Young-diagram inequalities for the SU(4) chain with bond pattern J, J, J′, J′

For each n ∈ ℤ, the sites aₙ, bₙ, cₙ and dₙ have four states (colours), P swaps two sites, and

H = Σₙ [2 [P(aₙ, bₙ) + P(bₙ, cₙ)] + 3 [P(cₙ, dₙ) + P(dₙ, aₙ₊₁)]].

Bound the ground-state energy per cell, e, in exact rationals.

Bounds and percentage ranges are rounded outwards (lower ends down, upper ends up), but values after ≈ are rounded to the nearest. The gap and percentages come from the printed bounds.

Averaged over n, let x = ⟨P(aₙ, bₙ) + P(bₙ, cₙ)⟩/2 and y = ⟨P(cₙ, dₙ) + P(dₙ, aₙ₊₁)⟩/2, so that e = 4x + 6y. A block here is two groups of sites, with one coupling inside each and one between them. The sum P(A) of all swaps in a group equals Σ(column − row) over the boxes of its Young diagram, which has at most four rows and is written by row lengths. The swaps across are P(A; B) = P(A ∪ B) − P(A) − P(B), and α⊗β → γ gives the diagrams of A, B and A ∪ B. A block's lowest level, averaged over its images under the lattice's symmetries, is a linear inequality on the means, and a linear program combines these.

Single bonds give x ≥ −1 and y ≥ −1, so e ≥ −4 − 6 = −10. Such blocks of three, four, five or six gain nothing in x and y alone.

Bring in the uncoupled p = ⟨P(bₙ, dₙ) + P(dₙ, bₙ₊₁)⟩/2, which must cancel in the end:
- 2P(b₁, d₁; c₁) − P(b₁, d₁) is least for [11]⊗[1] → [111], at 2(−3 + 1) − (−1) = −3, tied with [2]⊗[1] → [21], so 2x + 2y − p ≥ −3.
- P(b₁, c₁, a₂, b₂; d₁) is least for [211]⊗[1] → [2111], at −5 + 2 = −3, so y + p ≥ −3/2.
Then e = 2(2x + 2y − p) + 2(y + p) ≥ −6 − 3 = −9. An optimal point is x = −9/10, y = −9/10, p = −3/5.

All two-group blocks of up to six among seven consecutive sites (ordered a₁, b₁, c₁, d₁, a₂, …), with 15 unknowns, give e ≥ −393/44 ≈ −8.9318 from 8 inequalities, a separate certificate that is not printed. The uncoupled p was picked with hindsight, by trying subsets of the means in this program's certificate.

From above, take products of antisymmetrized blocks. A swap is −1 inside one, and between blocks its mean is the chance of equal colours. Periods of 1, 2 and 3 cells were searched.
- Single sites, repeated every cell: give colour 1 to a₁, c₁ and colour 2 to b₁, d₁. Then x = 0 and y = 0, so e ≤ 0.
- Pairs, repeated every cell: antisymmetrize a₁b₁ in colours {1, 2} and c₁d₁ in colours {3, 4}. Then x = (−1 + 0)/2 = −1/2 and y = (−1 + 0)/2 = −1/2, so e ≤ −5.
- Up to four sites, repeated every cell: antisymmetrize b₁c₁d₁a₂ in a singlet. Then x = (1/4 − 1)/2 = −3/8 and y = −1, so e ≤ −15/2 = −7.5.

Numerically, weighted clusters of 8 sites certify e ≥ −8.716 (0.8 s for the best cluster tried), and a matrix-product state of bond dimension 32 certifies e ≤ −8.345 (2 s). The gap between the rational bounds −393/44 (from all two-group blocks) and −15/2 is 1.432, about 13% of the best upper bound's depth below the infinite-temperature energy of 2.5. By the numerical bounds, the rational lower bound's own error is 15 to 41% of that gap.

The matrix-product state has x = −0.708, y = −0.919 and p = −0.356 (uncertified).